Two-electron density-matrix bounds for BeAsH, (8e, 9o)

The model geometry is Cs, with these bond lengths in Å: Be–As 1.98; As–H 1.57. Angle: H–As–Be 68°. H is the Coulomb Hamiltonian of 8 electrons in the 9 natural orbitals of a ¹A′ CASSCF/cc-pVDZ solution, with 15 inner orbitals (11 a′, 4 a″) kept full. This finite model is defined by its integrals in double precision, and its lower bounds say nothing about the continuum.

Orbitals (Cs labels; main atomic weights; outer means beyond the valence shells):
1 (a′): mainly s; As 4s 76%, H 1s 11%
2 (a′): σ(As–H); As 4p 50%, H 1s 40%
3 (a″): π(Be–As); As 4p 83%, Be 2p 17%
4 (a′): σ(Be–As); As 4p 55%, Be 2s 35%
5 (a′): σ*(Be–As); Be 2s 52%, As 4p 37%
6 (a″): π*(Be–As); Be 2p 77%, As 4p 17%
7 (a′): σ*(As–H); As 4p 47%, H 1s 42%
8 (a′): Be 2p
9 (a′): outer As d

The determinant Φ with occupations |222200000⟩ lies at −2249.2890 hartree. E is H's lowest singlet eigenvalue, in millihartree (mEh) from there, and −E will be called the correlation energy. How closely does each positivity condition bound E, and what does it forbid?

Energy bounds are rounded outwards (lower ones down, upper ones up). The gaps and percentages that follow come from the printed numbers, and are rounded down where marked ≥.

⟨H⟩ is linear in the one- and two-electron density matrices (the moments), so its minimum under conditions that every state obeys is a lower bound, here certified in interval arithmetic. The minimizing moments are called the optimum. With annihilators a, occupations n = a†a and their total N, ⟨B†B⟩ ≥ 0 for any linear combination B of monomials aa (D), a†a† (Q) or a†a (G). For aaa (T1) or a†aa (T2), the three-electron terms cancel in ⟨B†B + BB†⟩ ≥ 0. The moments are spin-invariant, and obey the sum rules ⟨X(N − 8)⟩ = ⟨XS_z⟩ = 0 for X = 1 or a†a. So the 8 electrons form 10 singlet and 18 triplet pairs, and the 10 holes 15 and 30. The 990 distinct moments fill blocks of these sizes.
operators | A′ | A″
D, Q, spin 0 | 31 | 14
D, Q, spin 1 | 22 | 14
G, spin 0 | 53 | 28
G, spin 1 | 53 | 28
T1, spin 1/2 | 140 | 100
T1, spin 3/2 | 42 | 42
T2, spin 1/2 | 427 | 302
T2, spin 3/2 | 182 | 142

H couples Φ by V = 84 mEh to a function with occupations |222020000⟩ that lies Δ = 396 above it, so those two alone reach about Δ/2 − √(V² + Δ²/4) = −17. Full CI (2,744 ¹A′ functions) gives a state Ψ with the leading weights |222200000⟩ 0.883, |222020000⟩ 0.025, |221111000⟩ 0.023, |220202000⟩ 0.013, |202200200⟩ 0.010, |212110010⟩ 0.0034 and occupations 1.988, 1.951, 1.929, 1.886, 0.094, 0.072, 0.039, 0.026, 0.015. Ψ proves E ≤ −99.438 and is numerically exact, so a lower bound's gap to that is its own slack. Among cheaper upper bounds, CISD (133 functions) gives −90.1, CISDT (563 functions) gives −93.2 and CISDTQ (1,429 functions) gives −99.03.

In the ladder, Pauli caps each spin orbital at one electron. An eigenvalue is the least value of a condition's mean square over B with coefficients of norm 1, and the last column has those below −10⁻⁵ of the next two conditions, at each optimum.
conditions | E ≥ | gap | gap over −E | seconds | eigenvalues
D | −3043 | 2943.562 | 2960% | 0.4 | Q −2.9, G −11
D+Pauli | −1987 | 1887.562 | 1898% | 0.5 | Q −1.0, G −4.3
DQ | −653 | 553.562 | 557% | 0.3 | G −2.0, T1 −0.41
DG | −136.9 | 37.462 | 38% | 0.6 | Q −0.068, T1 −0.067
DQG | −129.2 | 29.762 | 30% | 0.6 | T1 −0.019, T2 −0.025
DQG+T1 | −111.92 | 12.482 | 13% | 1.4 | T2 −0.0065
DQG+T2 | −100.566 | 1.128 | 1.1% | 12 | –
DQG+T1+T2 | −100.566 | 1.128 | 1.1% | 14 | –

D alone lets orbital 2 [σ(As–H)] hold 3.73 electrons, and Pauli closes 36% of the D gap.

The D+Pauli optimum violates Q, for example on orbitals 1 [mainly s] and 2 [σ(As–H)]. Take B₁ = a†₁↑a†₂↓ and B₂ = a†₁↓a†₂↑.
rounded mean of | Ψ | D+Pauli
B₁†B₁ = (1−n₁↑)(1−n₂↓) = 1 − n₁↑ − n₂↓ + n₁↑n₂↓ | 0.001 | −0.199
B₂†B₂ = (1−n₁↓)(1−n₂↑) = 1 − n₁↓ − n₂↑ + n₁↓n₂↑ | 0.001 | −0.199
B₁†B₂ = a₂↓a₁↑a†₁↓a†₂↑ = a†₁↓a†₂↑a₂↓a₁↑ | −0.001 | 0.527
The last column's −0.199 for B₁ is already impossible, and the cross term makes it worse. For B = B₁ − B₂, ⟨B†B⟩ = −0.199 − 0.199 − 2×0.527 = −1.452, against 0.004 in Ψ. In all, Q closes 71% of the D+Pauli gap. Imposing this 2×2 block alone gives E ≥ −1940, or 3.5% of the gain from Q. All of Q on these 2 orbitals gives E ≥ −1833, or 12% of that gain.

The DQ optimum violates G, for example on orbitals 3 [π(Be–As)] and 6 [π*(Be–As)]. Take B₁ = a†₆↑a₃↓ and B₂ = a†₃↑a₆↓.
rounded mean of | Ψ | DQ
B₁†B₁ = n₃↓(1−n₆↑) = n₃↓ − n₃↓n₆↑ | 0.947 | 0.200
B₂†B₂ = (1−n₃↑)n₆↓ = n₆↓ − n₃↑n₆↓ | 0.019 | −0.044
B₁†B₂ = a†₃↓a₆↑a†₃↑a₆↓ = −a†₃↑a†₃↓a₆↓a₆↑ | 0.116 | 0.619
The last column's −0.044 for B₂ is already impossible, and the cross term makes it worse. For B = B₁ − B₂, ⟨B†B⟩ = 0.200 − 0.044 − 2×0.619 = −1.082, against 0.734 in Ψ. In all, G closes 95% of the DQ gap. Imposing this 2×2 block alone gives E ≥ −647, or 1.1% of the gain from G. All of G on these 2 orbitals gives E ≥ −640, or 2.5% of that gain.

The DG optimum violates Q, for example on orbitals 2 [σ(As–H)], 3 [π(Be–As)] and 6 [π*(Be–As)]. Take B₁ = a†₆↑a†₆↓, B₂ = a†₂↑a†₂↓ and B₃ = a†₃↑a†₃↓.
rounded mean of | Ψ | DG
B₁†B₁ = (1−n₆↑)(1−n₆↓) = 1 − n₆↑ − n₆↓ + n₆↑n₆↓ | 0.946 | 0.936
B₂†B₂ = (1−n₂↑)(1−n₂↓) = 1 − n₂↑ − n₂↓ + n₂↑n₂↓ | 0.016 | 0.020
B₃†B₃ = (1−n₃↑)(1−n₃↓) = 1 − n₃↑ − n₃↓ + n₃↑n₃↓ | 0.018 | 0.020
B₁†B₂ = a₆↓a₆↑a†₂↑a†₂↓ = a†₂↑a†₂↓a₆↓a₆↑ | −0.005 | −0.021
B₁†B₃ = a₆↓a₆↑a†₃↑a†₃↓ = a†₃↑a†₃↓a₆↓a₆↑ | −0.116 | −0.127
B₂†B₃ = a₂↓a₂↑a†₃↑a†₃↓ = a†₃↑a†₃↓a₂↓a₂↑ | 0.003 | −0.023
For B = B₁ + 3B₂ + 4B₃, the last column gives ⟨B†B⟩ = 0.936 + 9×0.020 + 16×0.020 − 6×0.021 − 8×0.127 − 24×0.023 = −0.258, against 0.492 in Ψ. In all, Q closes 21% of the DG gap. Imposing this 3×3 block alone gives E ≥ −136.7, or 2.6% of the gain from Q. All of Q on these 3 orbitals gives E ≥ −136.7, or 2.6% of that gain.

The DQG optimum violates T1, for example on orbitals 2 [σ(As–H)], 3 [π(Be–As)] and 7 [σ*(As–H)]. For B = a₇↑a₃↑a₂↑ (braces are anticommutators), {B†, B} = n₂↑n₃↑n₇↑ + (1−n₂↑)(1−n₃↑)(1−n₇↑) = 1 − n₂↑ − n₃↑ − n₇↑ + n₂↑n₃↑ + n₂↑n₇↑ + n₃↑n₇↑ has the mean 0.004 in Ψ, but −0.005 in that optimum. In all, T1 closes 58% of the DQG gap. Imposing this inequality alone gains next to nothing. All of T1 on these 3 orbitals gains next to nothing.

The DQG optimum violates T2, for example on orbitals 3 [π(Be–As)], 5 [σ*(Be–As)] and 6 [π*(Be–As)]. Take B₁ = a†₆↓a₅↑a₃↑ and B₂ = a†₅↓a₆↑a₃↑.
rounded mean of | Ψ | DQG
{B₁†, B₁} = n₃↑n₅↑(1−n₆↓) + (1−n₃↑)(1−n₅↑)n₆↓ = n₆↓ + n₃↑n₅↑ − n₃↑n₆↓ − n₅↑n₆↓ | 0.046 | 0.059
{B₂†, B₂} = n₃↑(1−n₅↓)n₆↑ + (1−n₃↑)n₅↓(1−n₆↑) | 0.006 | 0.001
{B₁†, B₂} = −[n₃↑ + (1−n₃↑)]a†₅↑a†₅↓a₆↓a₆↑ = −a†₅↑a†₅↓a₆↓a₆↑ | −0.013 | −0.019
In the last column the cross term's size exceeds the Cauchy–Schwarz limit √(0.059×0.001) = 0.008. For B = B₁ + 3B₂, ⟨B†B + BB†⟩ = 0.059 + 9×0.001 − 6×0.019 = −0.046, against 0.022 in Ψ. In all, T2 closes 96% of the DQG gap. Imposing this 2×2 block alone gains next to nothing. All of T2 on these 3 orbitals gains next to nothing.

The DQG+T1 optimum violates T2, for example on orbitals 1 [mainly s], 3 [π(Be–As)], 4 [σ(Be–As)], 6 [π*(Be–As)] and 9 [outer As d]. Take B₁ = a†₉↓a₆↑a₃↑, B₂ = a†₉↓a₉↑a₄↑ and B₃ = a†₁↓a₄↑a₁↑, with {B₁†, B₃} = 0.
rounded mean of | Ψ | DQG+T1
{B₁†, B₁} = n₃↑n₆↑(1−n₉↓) + (1−n₃↑)(1−n₆↑)n₉↓ = n₉↓ + n₃↑n₆↑ − n₃↑n₉↓ − n₆↑n₉↓ | 0.00844 | 0.00928
{B₂†, B₂} = n₄↑n₉↑(1−n₉↓) + (1−n₄↑)(1−n₉↑)n₉↓ | 0.00285 | 0.00111
{B₃†, B₃} = n₁↑(1−n₁↓)n₄↑ + (1−n₁↑)n₁↓(1−n₄↑) | 0.00262 | 0.00109
{B₁†, B₂} = [(1−n₉↓) + n₉↓]a†₃↑a†₆↑a₉↑a₄↑ = a†₃↑a†₆↑a₉↑a₄↑ | 0.00256 | 0.00327
{B₂†, B₃} = −[n₄↑ + (1−n₄↑)]a†₁↓a†₉↑a₉↓a₁↑ = −a†₁↓a†₉↑a₉↓a₁↑ | −0.00034 | −0.00066
For B = B₁ − 3B₂ − B₃, the last column gives ⟨B†B + BB†⟩ = 0.00928 + 9×0.00111 + 0.00109 − 6×0.00327 − 6×0.00066 = −0.00322, against 0.01931 in Ψ. In all, T2 closes 91% of the DQG+T1 gap. Imposing this 3×3 block alone gains next to nothing. All of T2 on these 5 orbitals gives E ≥ −111.84, or 0.7% of the gain from T2.

The optima's moments, here and above, are uncertified. In this selection, n with no arrow counts both spins, and S is an orbital's spin.
rounded mean of | Ψ | DQG+T1+T2 | DQG+T1 | DQG | DQ
n₁ | 1.988 | 1.987 | 1.983 | 1.971 | 1.415
n₂ | 1.951 | 1.950 | 1.943 | 1.938 | 1.289
n₃ | 1.929 | 1.925 | 1.893 | 1.889 | 1.159
n₄ | 1.886 | 1.883 | 1.869 | 1.859 | 1.271
n₅ | 0.094 | 0.098 | 0.130 | 0.134 | 0.748
n₆ | 0.072 | 0.075 | 0.082 | 0.092 | 0.671
n₇ | 0.039 | 0.040 | 0.048 | 0.049 | 0.581
n₈ | 0.026 | 0.027 | 0.034 | 0.041 | 0.512
n₉ | 0.015 | 0.016 | 0.018 | 0.027 | 0.355
a†₅↑a†₅↓a₄↓a₄↑ | −0.157 | −0.158 | −0.163 | −0.167 | −0.092
a†₆↑a†₆↓a₃↓a₃↑ | −0.116 | −0.118 | −0.123 | −0.125 | −0.619
a†₇↑a†₇↓a₂↓a₂↑ | −0.106 | −0.107 | −0.114 | −0.119 | −0.222
S₅·S₆ | −0.014 | −0.015 | −0.020 | −0.026 | −0.038
S₃·S₄ | −0.014 | −0.015 | −0.019 | −0.017 | −0.071

So −100.566 ≤ E ≤ −99.438. CISD provably holds at least 90.1/129.2 ≥ 69.7% of the correlation energy by DQG, and 90.1/100.566 ≥ 89.5% by DQG+T1+T2.